Ground-state bootstrap of an anharmonic well in a magnetic field

A spinless particle of unit mass and charge moves in ℝ², with ħ = 1, in a uniform field B = 0.5 across the plane. H = ½(p − A)² + V, with A = ½B(−y, x) and
  V = x² + 0.5y² + 0.1x²y² + 0.5y.
Bound the ground energy E₀ on both sides.

Bounds, including those on V and trial energies, are rounded outwards (lower ones down, upper ones up). Widths, growth factors and percentages come from the printed numbers, and keep two significant digits.

Expanded,
  H = 0.5p_x² + 0.5p_y² − 0.25xp_y + 0.25yp_x + 0.1x²y² + 1.03125x² + 0.53125y² + 0.5y.
Means are averaged over the symmetry x → −x with complex conjugation. The equations of motion are
  i[H, x] = p_x + 0.25y
  i[H, y] = p_y − 0.25x
  i[H, p_x] = 0.25p_y − 0.2xy² − 2.0625x
  i[H, p_y] = −0.25p_x − 0.2x²y − 1.0625y − 0.5
and stationarity gives
  O = x: ⟨p_x⟩ + 0.25⟨y⟩ = 0
  O = p_y: (−20⟨p_x⟩ − 16⟨x²y⟩ − 85⟨y⟩ − 40)/80 = 0
  O = xy: ⟨xp_y⟩ + ⟨yp_x⟩ − 0.25⟨x²⟩ + 0.25⟨y²⟩ = 0
  O = xp_x: (80⟨p_x²⟩ + 20⟨xp_y⟩ + 20⟨yp_x⟩ − 16⟨x²y²⟩ − 165⟨x²⟩)/80 = 0
  O = yp_y: (80⟨p_y²⟩ − 20⟨xp_y⟩ − 20⟨yp_x⟩ − 16⟨x²y²⟩ − 85⟨y²⟩ − 40⟨y⟩)/80 = 0
No operator lowers the ground energy, so ⟨O†[H, O]⟩ ≥ 0:
  O = x − iy: −⟨xp_y⟩ + ⟨yp_x⟩ + 0.25⟨x²⟩ + 0.25⟨y²⟩ + 1 ≥ 0
  O = p_x + ip_y: (−20⟨p_x²⟩ − 20⟨p_y²⟩ − 16⟨x²yp_x⟩ + 16⟨xy²p_y⟩ + 165⟨xp_y⟩ − 85⟨yp_x⟩ − 40⟨p_x⟩ + 8⟨x²⟩ + 8⟨y²⟩ + 125)/80 ≥ 0
  O = p_x − ip_y: (20⟨p_x²⟩ + 20⟨p_y²⟩ + 16⟨x²yp_x⟩ − 16⟨xy²p_y⟩ − 165⟨xp_y⟩ + 85⟨yp_x⟩ + 40⟨p_x⟩ + 8⟨x²⟩ + 8⟨y²⟩ + 125)/80 ≥ 0
  O = p_x − ix: (−160⟨p_x²⟩ + 40⟨xp_y⟩ − 40⟨yp_x⟩ − 32⟨x²y²⟩ − 330⟨x²⟩ + 16⟨y²⟩ + 245)/160 ≥ 0
  O = p_y − iy: (−160⟨p_y²⟩ + 40⟨xp_y⟩ − 40⟨yp_x⟩ − 32⟨x²y²⟩ + 16⟨x²⟩ − 170⟨y²⟩ − 80⟨y⟩ + 165)/160 ≥ 0
Products of x and p are Weyl-ordered.

The lowest Landau level and V ≥ −0.126, which a sum of squares proves, give E₀ ≥ 0.124. With mixed moments, H equals 1.11 + v†Gv, where the positive pivots of G's Gaussian elimination show that it is a sum of squares:
  v = (ip_y, p_x, ixy, y, ix, 1), G = [0.5, 0.101, 0, 0.514, −0.125, 0.229; 0.101, 0.5, 0.032, 0.125, −0.709, 0; 0, 0.032, 0.1, 0.0014, 0, −0.0031; 0.514, 0.125, 0.0014, 0.53125, −0.159, 0.234; −0.125, −0.709, 0, −0.159, 1.03125, 0.009; 0.229, 0, −0.0031, 0.234, 0.009, 0.113], pivots ≈ 0.50, 0.48, 0.098, 0.0019, 0.0039, 0.0034
So E₀ ≥ 1.11.

By themselves, squares O†O with O above weight 2 add nothing, since their leading terms can't cancel. They count in the rows that impose both ⟨O†O⟩ ≥ 0 and ⟨O†[H, O]⟩ ≥ 0. The weights are 1 for x and y and 2 for each momentum. The table has the least and greatest ⟨H⟩ that the constraints allow, for all O up to a weight, from exactly checked semidefinite duals. The width between them is relative to E₀ − min V ≈ 1.26.

constraints | free moments | lower | upper | width | seconds
squares only | 16 | 1.115 | none | — | 0.03
both, weight 2 | 12 | 1.115 | 1.151 | 0.029 | 0.05
both, weight 3 | 26 | 1.131681 | 1.13189 | 1.7×10⁻⁴ | 0.1
both, weight 4 | 42 | 1.13169161 | 1.13169173 | 9.5×10⁻⁸ | 0.6

A trial state with 46 oscillator states a mode gives E₀ ≤ 1.13169163. With constraints left out at weight 3, each bound's distance from the opposite end of the best interval, [1.13169161, 1.13169163], grows by the factor in brackets:

restriction | lower | upper
momenta appear in no product | 1.13153 (×15) | 1.150 (×92)
no O above weight 2 mixes variables | 1.115 (×1600) | 1.150 (×92)
⟨O†[H, O]⟩ ≥ 0 only to weight 2, stationarity kept | 1.115 (×1600) | 1.151 (×97)
⟨O†O⟩ only to weight 2 | 1.116 (×1500) | 1.149 (×87)

With ⟨H⟩ at most the trial state's energy, the constraints bound other means, beside uncertified values.

mean of | certified at weight 3 | an optimum with squares only
L = xp_y − yp_x | [0.06118, 0.06121] | 0.061
x² + y² | [1.03129, 1.03139] | 1.05
y | [−0.46949, −0.46942] | −0.47
x² − y² | [−0.35996, −0.35990] | −0.37
(x² + y²)² | [2.1443, 2.1463] | not fixed

The trial states (x + iy)ᵐ exp(−(x² + y²)/4v) have energies
  m = 0: 0.25/v + 1.5625v + 0.1v² ≤ 1.266 at v = 0.39
  m = 1: 0.5/v − 0.25 + 3.125v + 0.3v² ≤ 2.297 at v = 0.39
At B = 0, weight 3 and a trial state put the ground energy in [1.106865, 1.106875], so the diamagnetic shift is in [0.0248166, 0.0248267]. Keeping the zero-field state adds B²⟨x² + y²⟩/8 ≈ 0.03271, which is 32% above the shift's upper bound. In other fields, at weight 3:

B | E₀ | ⟨xp_y − yp_x⟩
0.25 | [1.11311, 1.11333] | [0.0305, 0.0307]
0.75 | [1.16205, 1.16225] | [0.0917, 0.0920]
1 | [1.20343, 1.20363] | [0.1223, 0.1226]